13 repelling beads joined by 18 springs

Classical beads a to m move in a plane. Each of the springs ab, am, bc, bi, cd, cj, de, dl, ef, ej, fg, fm, gh, gj, hi, hk, ij, kl has the energy r²/2, and each of the 78 pairs of beads adds −ln r, r being their distance. Springs can cross. Enclose the lowest energy E₀.

Bounds are rounded outwards (lower ones down, upper ones up), the best c down, and energies in other dimensions up. Unless stated otherwise, gaps come from the printed bounds, and shares of the gap are rounded so that they add up.

For any w > 0, −ln r ≥ m(w) − wr²/2 with m = (1 + ln w)/2, and equality at w = 1/r². Giving each pair a weight w leaves Σ m(w) plus a quadratic form in the positions, with the matrix Ω = L − L(w), where L is the springs' graph Laplacian and L(w) that of the weights. So Ω ⪰ 0 proves E₀ ≥ Σ m(w).

Equal weights. The degrees are 2, 3, 3, 3, 3, 3, 3, 3, 3, 4, 2, 2, 2, and det(λ − L) = λ(λ − 3)³(λ² − 4λ + 2)(λ² − 6λ + 6)²(λ³ − 11λ² + 34λ − 26). Its lowest nonzero root, 0.5858, must cover the eigenvalue 13w of L(w), so w = 0.04506 (rounded down) and E₀ ≥ −81.90.

Paths. There are 18, 26, 30, 4 pairs at graph distances D = 1, 2, 3, 4. Try w = c/D². By Cauchy–Schwarz a pair's r² is at most D times the sum of r² along a shortest path, so it loads each spring there by c/D, shared equally among such paths. The loads, divided by c, are
ab dl fm hk: 1 + 3/2 + 6/3 + 2/4 = 5
bc bi cd de ef fg gh hi: 1 + 3/2 + (31/6)/3 + 1/4 = 4.4722
cj ej gj ij: 1 + 3/2 + (11/3)/3 = 3.7222
am kl: 1 + 2/2 + 5/3 = 3.6667
Loads up to 1 keep Ω ⪰ 0, so c ≈ 0.2000. The unrounded c gives m ≈ −0.3047, −0.9979, −1.4033, −1.6910 and E₀ ≥ −80.30. Testing Ω directly allows c = 0.2686, for −68.80.

Free weights. E is convex in the Gram matrix of the beads, so its minimum in 12 dimensions is easy to find, and its unrounded distances give the best w, here rounded down.
pairs | D | r | w | m | r in 2D
ab dl fm hk | 1 | 2.355 | 0.18 | −0.3574 | 2.24–2.48
am kl | 1 | 1.739 | 0.33 | −0.0543 | 1.66
bc bi cd de ef fg gh hi | 1 | 2.216 | 0.203 | −0.2973 | 1.60–2.94
cj ej gj ij | 1 | 1.620 | 0.381 | 0.0175 | 0.89–2.09
ac ai cl el em gk gm ik | 2 | 4.201 | 0.0566 | −0.9359 | 3.53–5.01
af bm dk hl | 2 | 3.373 | 0.0878 | −0.7163 | 3.06–3.47
bd bh df fh | 2 | 4.346 | 0.0529 | −0.9697 | 3.18–4.91
bj dj fj hj | 2 | 2.476 | 0.163 | −0.4070 | 2.48–2.55
ce ci eg gi | 2 | 2.290 | 0.19 | −0.3304 | 2.02–2.10
cg ei | 2 | 3.239 | 0.0953 | −0.6754 | 1.70–3.76
ad ah bk bl dm fk fl hm | 3 | 6.151 | 0.0264 | −1.3172 | 5.63–6.80
ae ag ck cm ek gl il im | 3 | 4.651 | 0.0462 | −1.0374 | 3.38–5.21
aj jk jl jm | 3 | 4.125 | 0.0587 | −0.9177 | 4.26–4.35
be bg cf ch dg di eh fi | 3 | 3.549 | 0.0794 | −0.7666 | 1.80–3.94
bf dh | 3 | 3.355 | 0.0888 | −0.7107 | 3.09
ak al km lm | 4 | 8.158 | 0.015 | −1.5999 | 8.04–8.69
Ω has the diagonal 1.055, 1.757, 1.373, 1.757, 1.373, 1.757, 1.373, 1.757, 1.373, 1.589, 1.055, 1.055, 1.055, and exact elimination finds only the positive pivots 1.06, 1.12, 0.864, 1.10, 0.977, 1.05, 0.752, 0.724, 0.04, 0.07, 0.006, 0.0009. So E₀ ≥ −58.84. Weights of 14 digits (0.01 s) give −58.79, and with the best of 150 descents in 2D,
−58.79 ≤ E₀ ≤ −55.92.

Relative to the spring energy, which the virial theorem fixes at 39, the gap is 67% with equal weights, 63% with paths, 33% with the best c and 7.4% with free weights. The relaxed optimum spans 3 dimensions (numerically), with Σx² = 78.3, 12.4, 12.4 along its principal axes. The trial has Σx² = 87.1, 19.2. Of the gap, from unrounded values, 9.8% is the quadratic form Ω, and the tangents lose 90.2%, led by the rows of be (23.1%), cj (20.2%) and bc (13.9%). The best energies found in 1D (−41.13) and in 3D (−58.78) obey the same bound.